Certifying the spin gap of the cation of oxazole in the Hubbard model

The neutral parent is C₃H₃NO, with the SMILES c1cocn1. Its five heavy atoms, numbered in that order, have one π orbital each, and the five bonds are 1–2–3–4–5 and 1–5. The Hamiltonian is H = −t Σ hᵢⱼ + Σ εᵢnᵢ + U Σ nᵢ↑nᵢ↓, where hᵢⱼ = Σσ (c†ᵢσ cⱼσ + h.c.) hops along a bond. Here t = 1 and U = 3, so energies are in units of t. The site energy εᵢ is −3.5 on oxygen 3, −0.5 on nitrogen 5, and 0 elsewhere.

For five π electrons in this finite lattice model, E(S) is the lowest energy with total spin S. Which spin lies lowest, and by how much?

Bounds are rounded outwards (lower ones down, upper ones up, after a tiny safety margin that can shift even round values). Gaps and percentages come from the rounded numbers.

The Hückel levels are −4.043, −1.651, −0.678, 0.904 and 1.467, so five free electrons leave an open shell, with one in the orbital at −0.678. Atom by atom, the frontier orbital is (0.47, 0.63, −0.04, −0.53, −0.32) at −0.678.

S | multiplets | free electrons | E(S) ≤ (numerical eigenvector)
1/2 | 75 | −12.07 | −8.334
3/2 | 24 | −9.51 | −6.721
5/2 | 1 | −4.00 | −3.999

The trial states suggest Δ = E(3/2) − E(1/2) ≈ 1.613, but a positive lower bound on Δ needs a lower bound on E(3/2) above −8.334. We minimize ⟨H⟩ over moments for which ⟨A†B⟩ is a positive semidefinite matrix, and verify the dual solution in interval arithmetic. The sector enters as ⟨A†Z⟩ = 0 for Z = Σnᵢ − 5 and the total Sᶻ − S and S⁺, which annihilate a multiplet's top state. Rung 0 draws A and B from 1, cᵢσ, nᵢ, nᵢ↑nᵢ↓, cᵢ↑cᵢ↓ and the spins Sᵢ, and each later rung adds a family, all together with adjoints, spin-rotated images and i ↔ j.

rung | added | moments | seconds | E(1/2) ≥ | E(3/2) ≥ | Δ ≥ | Δ ≤
0 | – | 145 and 145 | 0.2 | −9.990 | −7.676 | 0.658 | 3.269
1 | nᵢ↓cᵢ↑ on the 5 atoms | 205 and 205 | 0.2 | −8.641 | −6.918 | 1.416 | 1.920
2 | Sᶻᵢcⱼ↑ + S⁻ᵢcⱼ↓ on the 5 bonds | 410 and 410 | 0.8 | −8.425 | −6.771 | 1.563 | 1.704
3 | Sᶻᵢcₖ↑ + S⁻ᵢcₖ↓ on the 5 pairs i, k two bonds apart | 715 and 715 | 2.6 | −8.380 | −6.748 | 1.586 | 1.659
4 | c†ⱼ↓cᵢ↑cᵢ↓ on the 5 bonds | 1050 and 1050 | 5.1 | −8.368 | −6.731 | 1.603 | 1.647
5 | nᵢcⱼ↑ on the 5 bonds | 1455 and 1455 | 13 | −8.345 | −6.722 | 1.612 | 1.624

Rung 0 is the first to prove Δ > 0, and the last bracket is 0.74% as wide as the expected gap. For the other spins, a certified diagonalization gives E(5/2) ≥ −4.001. So the ground state is a doublet, and these bounds put every other spin at least 1.612 higher. Here the sectors are small enough for verified Cholesky factorizations of H − E. With the numerical eigenvectors they give −8.3344 ≤ E(1/2) ≤ −8.3343 and −6.7217 ≤ E(3/2) ≤ −6.7216, so 1.6126 ≤ Δ ≤ 1.6128. The differences of each rung's two lower bounds, 1.723, 1.654, 1.632, 1.637 and 1.623 from rung 1 on, are only estimates. At rung 5, a rotation-invariant mixture with only ⟨S²⟩ ≥ 15/4 has 670 moments and gives E(3/2) ≥ −7.049, a loss of 0.327. Keeping Sᶻ = 3/2 but dropping the condition on S⁺ gives −6.722, with no loss at these digits.

Some uncertified moments at rung 5, beside the trial states', are:

moment | S = 1/2, optimum | S = 1/2, trial | S = 3/2, optimum | S = 3/2, trial
⟨Sᶻ₁⟩ | 0.071 | 0.071 | 0.285 | 0.285
⟨Sᶻ₂⟩ | 0.239 | 0.241 | 0.212 | 0.212
⟨Sᶻ₃⟩ | −0.029 | −0.031 | 0.124 | 0.124
⟨Sᶻ₄⟩ | 0.215 | 0.217 | 0.459 | 0.459
⟨Sᶻ₅⟩ | 0.005 | 0.002 | 0.419 | 0.419
⟨h₁₂⟩ | 0.874 | 0.871 | 0.930 | 0.930
⟨h₁₅⟩ | 1.327 | 1.339 | 0.507 | 0.507
⟨h₂₃⟩ | 0.950 | 0.949 | 0.884 | 0.884
⟨h₃₄⟩ | 0.894 | 0.891 | 0.353 | 0.353
⟨h₄₅⟩ | 1.014 | 1.017 | 0.179 | 0.179
electrons per orbital at −4.043 | 1.935 | 1.937 | 1.931 | 1.931
electrons per orbital at −1.651 | 1.871 | 1.881 | 1.020 | 1.020
electrons per orbital at −0.678 | 0.989 | 0.982 | 1.012 | 1.012
electrons per orbital at 0.904 | 0.087 | 0.083 | 0.906 | 0.906
electrons per orbital at 1.467 | 0.117 | 0.116 | 0.132 | 0.132